Choosing moments to bound the energy of a C₁₂H₁₂ non-Kekulé diradical with one square in the extended Hubbard model

The molecule is C₁₂H₁₂, with the SMILES [CH2]C(=C)C1=CC(C=C([CH2])C=C)=C1. Its 12 carbons, numbered in that order, have one π orbital each, and the 12 bonds are 1–2–3, 4–5–6–7–8–9, 10–11, 2–4, 4–12, 6–12 and 8–10. The Hamiltonian is H = −t Σ hᵢⱼ + U Σ nᵢ↑nᵢ↓ + V Σ (nᵢ − 1)(nⱼ − 1), where hᵢⱼ = Σσ (c†ᵢσ cⱼσ + h.c.) hops along a bond. Here t = 1, U = 3 and V = 1 on the bonds, so energies are in units of t.

E₀ is the lowest energy of this finite lattice model with 12 π electrons. Which of 11 families of constraints raise a lower bound on it most?

Bounds are rounded outwards (lower ones down, upper ones up), and in the table of candidates, shares between 1.5% and 2% are rounded down. Unless stated otherwise, gaps and percentages come from the printed numbers.

The Hückel levels are ±2.346, ±1.886, ±1.465, ±0.803, ±0.384 and 0 (twice), so 12 free electrons leave an open shell, with two in the two orbitals at 0, at a total of −13.77. With the interaction, the best determinant found, which breaks spin symmetry with |n↑ − n↓| up to 0.75, gives E₀ ≤ −8.273, and a Lanczos vector of spin 0 over 853,776 determinants gives E₀ ≤ −9.030. Their difference, 0.757, serves as the correlation energy.

A ground state makes the matrix ⟨A†B⟩ positive semidefinite for A, B in any list of operators, and has ⟨A†(Σnᵢ − 12)⟩ = 0, so the least ⟨H⟩ under these conditions is a lower bound. The first list has 1, cᵢσ, nᵢ, nᵢ↑nᵢ↓, cᵢ↑cᵢ↓, the spins Sᵢ and their adjoints. Averaging over spin rotations, particle–hole conjugation and the four permutations of the atoms that preserve H leaves 223 unknown moments, and the bound is −13.769, which up to rounding is no better than dropping the interaction. No state has the optimal moments found. They make atom 10 empty, single and double with probabilities p₀ = 0.000, p₁ = 1.000 and p₂ = 0.000, for which Cauchy–Schwarz limits √(⟨h₈,₁₀⟩² + ⟨h₁₀,₁₁⟩²) to √(8p₁)(√p₀ + √p₂) = 0.00, yet they have √(0.803² + 1.825²) = 1.99.

At atom 2 the equations of motion are
  [c₂↑, H] = −c₁↑ − c₃↑ − c₄↑ + 3n₂↓c₂↑ + φc₂↑,
  [n₂↓c₂↑, H] = 3n₂↓c₂↑ + φn₂↓c₂↑ − (n₂↓c₁↑ − S⁻₂c₁↓ + c†₁↓c₂↑c₂↓) − (n₂↓c₃↑ − S⁻₂c₃↓ + c†₃↓c₂↑c₂↓) − (n₂↓c₄↑ − S⁻₂c₄↓ + c†₄↓c₂↑c₂↓),
where φ = (n₁ − 1) + (n₃ − 1) + (n₄ − 1) is the potential of the other atoms.
They suggest some of these 11 candidates, each taken together with adjoints, spin-rotated images and i ↔ j:
- Hubbard operators: nᵢ↓cᵢ↑ on the 12 atoms
- bond hops: c†ᵢσ cⱼσ′ on the 12 bonds
- bond pairs: cᵢσ cⱼσ′ on the 12 bonds
- spin-dressed electrons: Sᶻᵢcⱼ↑ + S⁻ᵢcⱼ↓ on the 12 bonds
- charge-dressed electrons: nᵢcⱼ↑ on the 12 bonds
- spin-3/2 operators: S⁺ᵢcⱼ↓ on the 12 bonds
- electron triples: cᵢ↑cᵢ↓cⱼ↑ on the 12 bonds
- distant spin dressings: Sᶻᵢcₖ↑ + S⁻ᵢcₖ↓ on the 14 pairs i, k two bonds apart
- distant pair dressings: c†ₖ↓cᵢ↑cᵢ↓ on the 14 pairs i, k two bonds apart
- three-site operators: the spin-½ parts of c†cc, one factor per atom, on the 16 connected triples
- two-site density matrices: ρ ⪰ 0 on the 12 bonds

Each round tries every candidate left. The table gives the share of the remaining gap that it closes, and the best is kept. A row ends when its family is kept. We stop after six rounds. Figures for sets whose bounds aren't printed use unrounded values.

candidate | round 1 | round 2 | round 3 | round 4 | round 5 | round 6
Hubbard operators | 41% | 16% | 36% | 28% | 17% | 37%
bond hops | 73%
bond pairs | 24% | 15% | 18% | 45%
spin-dressed electrons | 0% | 27% | 41%
charge-dressed electrons | 46% | 8% | 20% | 38% | 25%
spin-3/2 operators | 0% | 2% | 0% | <0.1% | 0.1% | <0.1%
electron triples | 0% | 13% | 10% | 5% | 3% | 4%
distant spin dressings | 0% | 4% | 1.5% | 8% | 11% | 12%
distant pair dressings | 0% | 0% | 1% | 3% | 4% | 6%
three-site operators | 0% | 30%
two-site density matrices | 22% | 1% | 3% | 24% | 1% | 1%

round | added | moments | largest block | seconds for the kept set | E₀ ≥ | gap/correlation energy
1 | bond hops | 445 | 20 | 0.4 | −10.292 | 167%
2 | three-site operators | 1381 | 73 | 3.4 | −9.916 | 117%
3 | spin-dressed electrons | 1975 | 91 | 6.4 | −9.553 | 69%
4 | bond pairs | 2001 | 91 | 6.2 | −9.316 | 38%
5 | charge-dressed electrons | 2562 | 109 | 12 | −9.245 | 28%
6 | Hubbard operators | 2966 | 119 | 17 | −9.166 | 18%

The three-site operators work together with the bond hops: they raise the bound by under 0.001 in round 1, but by 0.376 in round 2. Once the bond hops are in, the gain from charge-dressed electrons falls from 2.175 to 0.099. Leaving one family out of the final set multiplies its gap by 1.02 (bond hops), 3.0 (three-site operators), 2.7 (spin-dressed electrons), 1.10 (bond pairs), 1.75 (charge-dressed electrons) and 1.58 (Hubbard operators).

Here are some uncertified moments of the optima found, beside the symmetry-averaged trial state's. Some spin correlations are left out.

moment | round 1 | round 2 | round 6 | trial state
⟨n₁↑n₁↓⟩ | 0.090 | 0.090 | 0.093 | 0.094
⟨n₂↑n₂↓⟩ | 0.159 | 0.168 | 0.186 | 0.185
⟨n₄↑n₄↓⟩ | 0.116 | 0.133 | 0.169 | 0.174
⟨n₅↑n₅↓⟩ | 0.082 | 0.089 | 0.114 | 0.114
⟨n₆↑n₆↓⟩ | 0.142 | 0.141 | 0.174 | 0.177
⟨h₁₂⟩ | 1.198 | 1.201 | 1.159 | 1.176
⟨h₂₄⟩ | 0.879 | 0.863 | 0.797 | 0.738
⟨h₄₅⟩ | 1.042 | 1.014 | 0.986 | 1.020
⟨h₅₆⟩ | 0.927 | 0.876 | 0.758 | 0.713
⟨h₆₇⟩ | 1.272 | 1.186 | 1.335 | 1.398
⟨S₁·S₂⟩ | – | – | −0.265 | −0.272
⟨S₂·S₄⟩ | – | – | −0.124 | −0.104
⟨S₄·S₅⟩ | – | – | −0.222 | −0.236
⟨S₅·S₆⟩ | – | – | −0.144 | −0.125

The mean occupations per one-electron orbital, each rounded on its own, are:

level | round 1 | round 2 | round 6 | trial state
−2.346 | 1.992 | 1.990 | 1.948 | 1.952
−1.886 | 1.976 | 1.963 | 1.943 | 1.939
−1.465 | 1.951 | 1.943 | 1.914 | 1.904
−0.803 | 1.919 | 1.917 | 1.867 | 1.862
−0.384 | 1.903 | 1.653 | 1.707 | 1.744
0.000 | 1.000 | 1.000 | 1.000 | 1.000
0.384 | 0.097 | 0.347 | 0.293 | 0.256
0.803 | 0.081 | 0.083 | 0.133 | 0.138
1.465 | 0.049 | 0.057 | 0.086 | 0.096
1.886 | 0.024 | 0.037 | 0.057 | 0.061
2.346 | 0.008 | 0.010 | 0.052 | 0.048

With the multipliers checked in interval arithmetic, the families kept give −9.166 ≤ E₀ ≤ −9.030. For other values of V, here is the bracket with the first list and Hubbard operators, and the share of it that one more family closes.

V | 0 | 0.375 | 0.75 | 1.5 | 3
E₀ ≤ | −7.672 | −8.131 | −8.646 | −9.935 | −21.282
E₀ ≥ | −8.660 | −9.669 | −10.876 | −14.303 | −26.192
bond hops | 5% | 39% | 55% | 65% | 74%
bond pairs | 0% | 0% | 0% | 0% | 0%
spin-dressed electrons | 61% | 31% | 14% | 3% | 2%
charge-dressed electrons | 14% | 48% | 64% | 72% | 84%
spin-3/2 operators | 0% | 0% | 0% | 0% | 0%
electron triples | 0% | 12% | 18% | 12% | 9%
distant spin dressings | 49% | 28% | 16% | 2% | 3%
distant pair dressings | 6% | 25% | 26% | 10% | 15%
three-site operators | 14% | 8% | 3% | 1% | 22%
two-site density matrices | 0% | 12% | 18% | 12% | 9%